Casimir bounds for Ni₇Mn₅ as a trivalent cage of 1 triangle, 3 quadrilaterals, 3 pentagons and 1 hexagon

Sites 1, 3, 4, 7, 9 are Mn²⁺ (s = 5/2); sites 2, 5, 6, 8, 10, 11, 12 are Ni²⁺ (s = 1). H = Σ J Sᵢ·Sⱼ over 18 bonds (model values, cm⁻¹):
J = 20 on 5–6
J = 8 on 1–2, 2–3, 2–9, 4–10, 7–8
J = −8 on 5–11, 6–12, 8–12, 10–11, 11–12
J = 4 on 1–3, 1–7, 3–4, 4–5, 6–7, 8–9, 9–10
Bound E₀, the lowest of its 1.7×10⁷ energies, by splitting H into solvable pieces.

Bounds are rounded outwards (lower ones down, upper ones up). Gaps, the slack and its shares come from the printed numbers.

If H is a sum of pieces, E₀ is at least the sum of their lowest eigenvalues. S(A) sums the spins on the sites A, so S(A)² = Σ s(s+1) + 2Σ Sᵢ·Sⱼ. Two such spins of sizes a and b, coupled to c (written a ⊗ b → c), have S(A)·S(B) = [c(c+1) − a(a+1) − b(b+1)]/2. Images are under (1 3)(4 7)(5 6)(8 10)(11 12).

Minimizing each bond, E₀ ≥ −5×8×1×(5/2 + 1) − 3×4×(5/2)×(5/2 + 1) − 4×4×1×(5/2 + 1) − 20×1×(1 + 1) − 5×8×1×1 = −381. That would need S₁·S(2,3,7) = −3.5 − 2×8.75 = −21, below its minimum −17.5.

A star is a site with some of its neighbours. A linear program shares the couplings among stars:
  8 S₂·S(1,3,9) ≥ −8×1×(15/2 + 1) = −68
  2 S₁·S(3,7) ≥ −2×(5/2)×(5 + 1) = −30; likewise S₃·S(1,4)
  2 S₄·S(3,10) ≥ −2×(5/2)×(7/2 + 1) = −22.5; likewise S₇·S(1,8)
  4 S₅·S(4,6) ≥ −4×1×(7/2 + 1) = −18; likewise S₆·S(5,7)
  4 S₈·S(7,9) ≥ −4×1×(5 + 1) = −24; likewise S₁₀·S(4,9)
  2 S₄·S₁₀ ≥ −2×1×(5/2 + 1) = −7; likewise S₇·S₈
  12 S₅·S₆ ≥ −12×1×(1 + 1) = −24
  −8 S₅·S₁₁ ≥ −8×1×1 = −8; likewise S₆·S₁₂
  −8 S₈·S₁₂ ≥ −8×1×1 = −8; likewise S₁₀·S₁₁
  −8 S₁₁·S₁₂ ≥ −8×1×1 = −8
Pairs in several pieces get their full J: 2×2 = 4 on 1–3, 1–7; 4 + 2×2 = 8 on 4–10; 12 + 2×4 = 20 on 5–6 (and pairs equivalent by symmetry). So E₀ ≥ −68 − 2×30 − 2×22.5 − 2×18 − 2×24 − 2×7 − 24 − 2×8 − 2×8 − 8 = −335. No weights do better: ⟨Sᵢ·Sⱼ⟩ = −2.5 on 1–2, 2–3, 4–5, 6–7, 8–9, 9–10; −7.25 on 1–3; −7.75 on 1–7, 3–4; −3.5 on 2–9, 4–10, 7–8; −2 on 5–6; 1 on 5–11, 6–12, 8–12, 10–11, 11–12 obeys all such inequalities at this energy. But it makes S(1,2,3)² = 19.5 + 2×(−2×2.5 − 7.25) = −5, below its minimum 0.

Adding triangles:
  4 S₄·S(3,5,10) ≥ −4×(5/2)×(9/2 + 1) = −55; likewise S₇·S(1,6,8)
  2 S(1,2,3)² ≥ 0
  4 S₂·S(1,9) ≥ −4×1×(5 + 1) = −24; likewise S₂·S(3,9)
  4 S₈·S(7,9) ≥ −4×1×(5 + 1) = −24; likewise S₁₀·S(4,9)
  20 S₅·S₆ ≥ −20×1×(1 + 1) = −40
  −8 S₅·S₁₁ ≥ −8×1×1 = −8; likewise S₆·S₁₂
  −8 S₈·S₁₂ ≥ −8×1×1 = −8; likewise S₁₀·S₁₁
  −8 S₁₁·S₁₂ ≥ −8×1×1 = −8
Pairs in several pieces get their full J: 2×4 = 8 on 1–2, 2–9, 4–10 (and pairs equivalent by symmetry). Subtract the squares' s(s+1) terms, 4×8.75 + 2×2 = 39. So E₀ ≥ −2×55 − 2×24 − 2×24 − 40 − 2×8 − 2×8 − 8 − 39 = −325. Bicliques such as S(4,11)·S(5,10) gain nothing.

S(A)², S(B)² and S(A)·S(B) commute, so mixed pieces are solvable too, bonded or not:
  (4/3) S(1,2)·S(3,7) + (8/7) S(1,2)² is least at 7/2 ⊗ 5 → 3/2: (4/3)×(−21) + (8/7)×(63/4) = −10 [2 images]
  −(4/3) S(1,7)·S(2,9) + (4/3) S(1,7)² + (4/7) S(2,9)² is least at 0 ⊗ 3/2 → 3/2: −(4/3)×0 + (4/3)×0 + (4/7)×(15/4) = 15/7 [2 images]
  (40/7) S₂·S(1,3,9) + (2/3) S(1,3,9)² is least at 1 ⊗ 7/2 → 5/2: (40/7)×(−9/2) + (2/3)×(63/4) = −213/14
  4 S₅·S(4,6) ≥ −4×1×(7/2 + 1) = −18; likewise S₆·S(5,7)
  4 S₈·S(7,9) + (2/3) S(7,9)² is least at 1 ⊗ 3 → 2: 4×(−4) + (2/3)×12 = −8 [2 images]
  4 S₄·S₁₀ ≥ −4×1×(5/2 + 1) = −14; likewise S₇·S₈
  12 S₅·S₆ ≥ −12×1×(1 + 1) = −24
  −8 S₅·S₁₁ ≥ −8×1×1 = −8; likewise S₆·S₁₂
  −8 S₈·S₁₂ ≥ −8×1×1 = −8; likewise S₁₀·S₁₁
  −8 S₁₁·S₁₂ ≥ −8×1×1 = −8
Pairs in several pieces get their full J: 40/7 + 16/7 + 4/3 − 4/3 = 8 on 1–2; 3×4/3 = 4 on 1–3; 8/3 + 4/3 = 4 on 1–7; 4/3 − 4/3 = 0 on 1–9, 2–4, 4–9; 40/7 + 2×8/7 = 8 on 2–9; 2×4 = 8 on 4–10; 12 + 2×4 = 20 on 5–6 (and pairs equivalent by symmetry). Subtract the squares' s(s+1) terms, (94/7)×(35/4) + (24/7)×2 = 1741/14. So E₀ ≥ −2×10 + 2×15/7 − 213/14 − 2×18 − 2×8 − 2×14 − 24 − 2×8 − 2×8 − 8 − 1741/14 = −2095/7.

Any state's mean energy bounds E₀ from above. A collinear state with 2, 3, 5, 7, 10, 11 down frustrates 2–3, 8–9, 11–12 and gives −3×25 − 5×20 − 3×10 − 4×8 + 8 + 10 + 20 = −199. In a coupled state Sᵢ acts as gᵢS(A) (projection theorem), with g = 1 at first. Joining A to B adds the energy K times the product S(A)·S(B), where K = Σ J gᵢgⱼ over the bonds between them:
  Align S(3,7) to 5: g = 1/2.
  Align S(8,12) to 2: g = 1/2, inner bonds −8×1 = −8.
  Align S(10,11) to 2: g = 1/2, inner bonds −8×1 = −8.
  S₂ with S₉, 1 ⊗ 5/2 → 3/2: product (3.75 − 2 − 8.75)/2 = −3.5, K = 8, energy −28; g scales by (2 − 3.5)/3.75 = −2/5 and 7/5.
  S₁ with S(3,7), 5/2 ⊗ 5 → 5/2: product (8.75 − 8.75 − 30)/2 = −15, K = 2×4×(1/2) = 4, energy −60; g scales by (8.75 − 15)/8.75 = −5/7 and 12/7.
  S(1,3,7) with S(2,9), 5/2 ⊗ 3/2 → 4: product (20 − 8.75 − 3.75)/2 = 3.75, K = 8×(−5/7)×(−2/5) + 8×(−2/5)×(6/7) = −16/35, energy −12/7; g scales by (8.75 + 3.75)/20 = 5/8 and 3/8.
  S(1,2,3,7,9) with S(8,12), 4 ⊗ 2 → 2: product (6 − 20 − 6)/2 = −10, K = 8×(1/2)×(15/28) + 4×(1/2)×(21/40) = 447/140, energy −447/14; g scales by (20 − 10)/6 = 5/3 and −2/3.
  S(1,2,3,7,8,9,12) with S₅, 2 ⊗ 1 → 3: product (12 − 6 − 2)/2 = 2, K = 0, energy 0; g scales by (6 + 2)/12 = 2/3 and 1/3.
  S(1,2,3,5,7,8,9,12) with S₆, 3 ⊗ 1 → 2: product (6 − 12 − 2)/2 = −4, K = 20×(1/3) + 4×(25/42) − 8×(−2/9) = 682/63, energy −2728/63; g scales by (12 − 4)/6 = 4/3 and −1/3.
  S(1,2,3,5…9,12) with S(10,11), 2 ⊗ 2 → 4: product (20 − 6 − 6)/2 = 4, K = −8×(4/9)×(1/2) + 4×(1/2)×(7/9) − 8×(−8/27)×(1/2) = 26/27, energy 104/27; g scales by 1/2 and 1/2.
  S(1,2,3,5…12) with S₄, 4 ⊗ 5/2 → 3/2: product (3.75 − 20 − 8.75)/2 = −12.5, K = 4×(25/63) + 4×(2/9) + 8×(1/4) = 94/21, energy −1175/21.
So E₀ ≤ −2×8 − 28 − 60 − 12/7 − 447/14 − 2728/63 + 104/27 − 1175/21 < −233.04, with S = 3/2.

method | certified E₀ | relative gap to −255.45
18 bonds | ≥ −381.00 | 49%
+ 48 stars | ≥ −335.00 | 31%
+ 1 triangle | ≥ −325.00 | 27%
+ 3 bicliques | ≥ −325.00 | 27%
17 pieces as above | ≥ −299.29 | 17%
best mixed pieces found on pairs, ≤ 6 connected sites, stars or bicliques (0.6 s) | ≥ −285.31 | 12%
SDP, ⟨O†O⟩ ≥ 0 for O linear in the spins (36 moments, <0.1 s) | ≥ −354.20 | 39%
SDP, O quadratic (1167 moments, 1 s) | ≥ −260.52 | 2.0%
collinear | ≤ −199.00 | 22%
coupled | ≤ −233.04 | 8.8%
matrix-product state (80 multiplets kept, S = 1/2, 3 s) | ≤ −255.45 | 0

Uncertified ⟨Sᵢ·Sⱼ⟩, averaged over images, in the matrix-product state (coupled state in brackets): −0.67 (−0.11) on 1–2, −6.55 (−7.50) on 1–3, −6.72 (−6.23) on 1–7, −3.21 (−3.50) on 2–9, −2.39 (−2.58) on 4–5, −2.93 (−2.90) on 4–10, −1.58 (−1.33) on 5–6, 0.61 (0.89) on 5–11, −1.74 (−0.53) on 8–9, 0.94 (1.00) on 8–12, 0.36 (−0.59) on 11–12. The last split's slack, −255.45 + 299.29 = 43.84, divides among its pieces by how far their means in that state (from unrounded correlations) exceed their minima:
piece | mean | minimum | share with images
−(4/3) S(1,7)·S(2,9) + (4/3) S(1,7)² + (4/7) S(2,9)² | 6.0 | 15/7 | 18%
−8 S₅·S₁₁ | −4.85 | −8 | 14%
4 S₈·S(7,9) + (2/3) S(7,9)² | −5.36 | −8 | 12%
12 S₅·S₆ | −18.9 | −24 | 12%
−8 S₁₁·S₁₂ | −2.9 | −8 | 12%
4 S₄·S₁₀ | −11.7 | −14 | 10%
4 S₅·S(4,6) | −15.9 | −18 | 10%
(4/3) S(1,2)·S(3,7) + (8/7) S(1,2)² | −8.2 | −10 | 8%
(40/7) S₂·S(1,3,9) + (2/3) S(1,3,9)² | −14.1 | −213/14 | 3%
−8 S₈·S₁₂ | −7.51 | −8 | 2%
Rounding makes the shares total 101%.